A band-filling lower bound for the Hubbard model on the square-octagon lattice at n = 7/8

Spin-½ electrons move on an infinite two-dimensional lattice with sites A, B, C and D in each cell. Each cell's bonds, with the far end's cell offset in brackets, are of two types:
  α (in squares): A–B, A–D, B–C, C–D
  β (between squares): A–C(1,0), B–D(0,1)
Each site has three bonds.

  H = −Σ_bonds t T_ij + Σ_sites U d_i,

with T_ij = Σ_σ (c†_iσ c_jσ + h.c.), n_i = n_i↑ + n_i↓ and d_i = n_i↑ n_i↓. Here t = 1 and U = 4. There are n = 7/8 electrons per site, or 7/2 per cell, and e is the ground-state energy per site. How well does Pauli's principle for the Hubbard operators bound e?

Bounds are rounded outwards (lower ones down, upper ones up). Gaps and percentages come from the printed numbers.

All sites are equivalent, so a ground state averaged over lattice symmetries and spin rotations has ⟨n_iσ⟩ = 7/16. Split c_σ into ξ_σ = c_σ(1 − n_−σ) and η_σ = c_σ n_−σ. Their mean anticommutators are 9/16 and 7/16, with no cross term. On a site Σ_σ η†η = 2d and ξ†η = 0, so for any μ and λ, H − μN is a quadratic form in (ξ, η). Each level ε of the hopping matrix gives it the block [[ε − μ, ε − λ], [ε − λ, ε − μ + 2]]. Since 0 ≤ A†A ≤ {A, A†} for any sum A of these operators, the matching block of occupations lies between 0 and diag(9/16, 7/16). Its least energy f is the sum of the negative eigenvalues of that diagonal matrix times the form's block. They solve E² − τE + D = 0, with τ the product's trace and D its determinant. With both spins,
  e ≥ 0.875μ + 2 avg f(ε),
where avg is the mean over the levels.

At wave vector k the levels solve ε⁴ − 6ε² + (4 cos k₁ + 4 cos k₂)ε + 1 − 2 cos(k₁ + k₂) − 2 cos(k₁ − k₂) = 0. Let w sum the products of t over the walks of j steps from A to each site. By j:
    1: 1 on B, D, C(1,0). Σw² = 3.
    2: 3 on A; 2 on C; 1 on B(0,−1), D(0,1), B(1,0), D(1,0). Σw² = 17.
    3: 6 on B, D; 5 on C(1,0); 2 on A(−1,0), A(1,0); 1 on A(0,−1), C(0,−1), A(0,1), C(0,1), B(1,−1), D(1,1). Σw² = 111.
    4: 17 on A; 14 on C; 8 on B(0,−1), D(0,1), B(1,0), D(1,0); 2 on B(−1,0), D(−1,0), D(0,−1), B(0,1), C(1,−1), C(1,1), C(2,0); 1 on A(−1,−1), A(−1,1), A(1,−1), A(1,1). Σw² = 773.
    5: 39 on B, D; 33 on C(1,0); 18 on A(−1,0), A(1,0); 12 on A(0,−1), A(0,1); 11 on 4 sites; 4 on C(−1,0); 3 on 4 sites; 2 on 4 sites; 1 on 4 sites. Σw² = 5623.
    6: 111 on A; 96 on C; 62 on 4 sites; 26 on C(1,−1), C(1,1); 25 on 4 sites; 22 on C(2,0); 15 on 4 sites; 4 on 4 sites; 3 on 4 sites; 2 on 4 sites; 1 on 4 sites. Σw² = 42269.
The moment M_j = avg ε^j is (−1)^j w at the start, and M_2j = Σw². So M_2 = 3, M_4 = 17, M_6 = 111 and M_8 = 773, and odd ones vanish.

A site's |t| add up to 3, so x = ε/3 lies in [−1, 1], and any polynomial p(x) ≤ f there gives a bound. It suffices that p ≤ 0, p ≤ τ and p² − τp + D ≥ 0, which exact root isolation confirms. The mean of x^j is M_j/3^j.
  μ = 0.4, λ = −0.4: τ = ε + 0.475, D = (63/640)ε − 0.196875, p = −1.124x² + 1.292x − 0.39, and 0.35 + 2(−0.39 − 1.124 × 1/3) gives e ≥ −1.1794.
  μ = 0.3, λ = −0.4: τ = ε + 0.575, D = (189/1280)ε − 4221/25600, p = 0.565x⁴ + 0.122x³ − 1.649x² + 1.205x − 0.244, and 0.2625 + 2(−0.244 − 1.649 × 1/3 + 0.565 × 17/81) gives e ≥ −1.0877.
  μ = 0.4, λ = −0.4: τ = ε + 0.475, D = (63/640)ε − 0.196875, p = −0.669x⁶ − 0.281x⁵ + 1.446x⁴ + 0.46x³ − 1.886x² + 1.151x − 0.277, and 0.35 + 2(−0.277 − 1.886 × 1/3 + 1.446 × 17/81 − 0.669 × 37/243) gives e ≥ −1.0581.
For the last, with each entry rounded from its exact value:
ε | τ | D | roots | f | p
−3 | −2.525 | −0.492 | −2.707, 0.182 | −2.707 | −2.716
−2.25 | −1.775 | −0.418 | −1.986, 0.211 | −1.986 | −1.990
−1.5 | −1.025 | −0.345 | −1.292, 0.267 | −1.292 | −1.293
−0.75 | −0.275 | −0.271 | −0.676, 0.401 | −0.676 | −0.684
0 | 0.475 | −0.197 | −0.266, 0.741 | −0.266 | −0.277
0.75 | 1.225 | −0.123 | −0.093, 1.318 | −0.093 | −0.095
1.5 | 1.975 | −0.049 | −0.025, 2.000 | −0.025 | −0.044
2.25 | 2.725 | 0.025 | 0.009, 2.716 | 0 | −0.009
3 | 3.475 | 0.098 | 0.029, 3.446 | 0 | −0.056

Upper bounds come from trial states. Uncorrelated sites, filled at random so as to minimize just the on-site terms, have energy 0. A Hartree–Fock state in a tripled cell (local spins up to 0.34, hardly any net spin, densities that differ by up to 0.20 on equivalent sites) gives e ≤ −0.7473. Separate strips holding 11/12 of the bonds, in matrix-product states of bond dimension 120, give e ≤ −0.7984. A gap is the distance from a lower bound to −0.7984, relative to the energy 0.7984 gained over the uncorrelated sites.

Higher degrees use longer walks:
highest degree allowed | μ | λ | lower bound | gap | seconds
2 | 0.4 | −0.4 | −1.1794 | 48% | 0.2
4 | 0.3 | −0.4 | −1.0877 | 36% | 0.2
6 | 0.4 | −0.4 | −1.0581 | 33% | 0.3
8 | 0.39 | −0.42 | −1.0480 | 31% | 0.3
12 | 0.34 | −0.45 | −1.0438 | 31% | 0.4
16 | 0.35 | −0.46 | −1.0429 | 31% | 0.5
24 | 0.35 | −0.46 | −1.0428 | 31% | 0.9

Bounding the two parts of H separately gives −1.4555 for the free band (at degree 24) and 0 for the on-site term, a gap of 82%. The table's last row closes 63% of that. With λ = μ, so that no multiple of ξ†η = 0 is added to H − μ Σ c†c, degree 24 gives −1.2385 in place of −1.0428.

Anderson's bound instead spreads one cell of H − μN over equivalent terms of an operator h on the sites A00 B00 C00 D00 D01 C10, numbered from 1, and takes its lowest level over all particle numbers. Sites are named by position, so B10 is site B of cell (1,0). The best weights, at μ = 0.73, round to
  h = −1.63 T_12 − 1.79(T_14 + T_23)/2 − 0.58 T_34 − 2(T_16 + T_25)/2 + 10.4(d_1 + d_2)/2 + 2.77(d_3 + d_4)/2 + 2.83(d_5 + d_6)/2 − 2.15(n_1 + n_2)/2 − 0.68(n_3 + n_4)/2 − 0.09(n_5 + n_6)/2.
With 0, 1, 2, … electrons the lowest levels are about 0.00, −3.34, −5.69, −6.25, −6.72, −6.850, −6.853, −5.82, −4.48, −2.73, −0.72, 4.02, 10.16. The proved minimum gives e ≥ [−6.8535 + 0.73 × 3.5]/4 ≥ −1.0747. A separate certificate, not shown, has less rounded coefficients, and its own minimum over all particle numbers gives −1.0739.
Below, n varies, and new upper bounds are from mean-field states.
n | separate parts | degree 24 | cluster | upper bound
1/4 | −0.6631 | −0.6542 | −0.7158 | −0.6016
1/2 | −1.1569 | −1.0545 | −1.0947 | −0.9042
3/4 | −1.3859 | −1.1257 | −1.1381 | −0.8397
7/8 | −1.4555 | −1.0428 | −1.0739 | −0.7984
1 | −1.4789 | −0.8691 | −0.9284 | −0.6470
The cluster never beats the degree-24 bound here.

Result: −1.0428 ≤ e ≤ −0.7984, a gap of 31%. The lower bound comes from band filling at degree 24, by a separate certificate that is not shown. The best mean-field energy found, −0.7473, is too high by 0.0511 to 0.2955.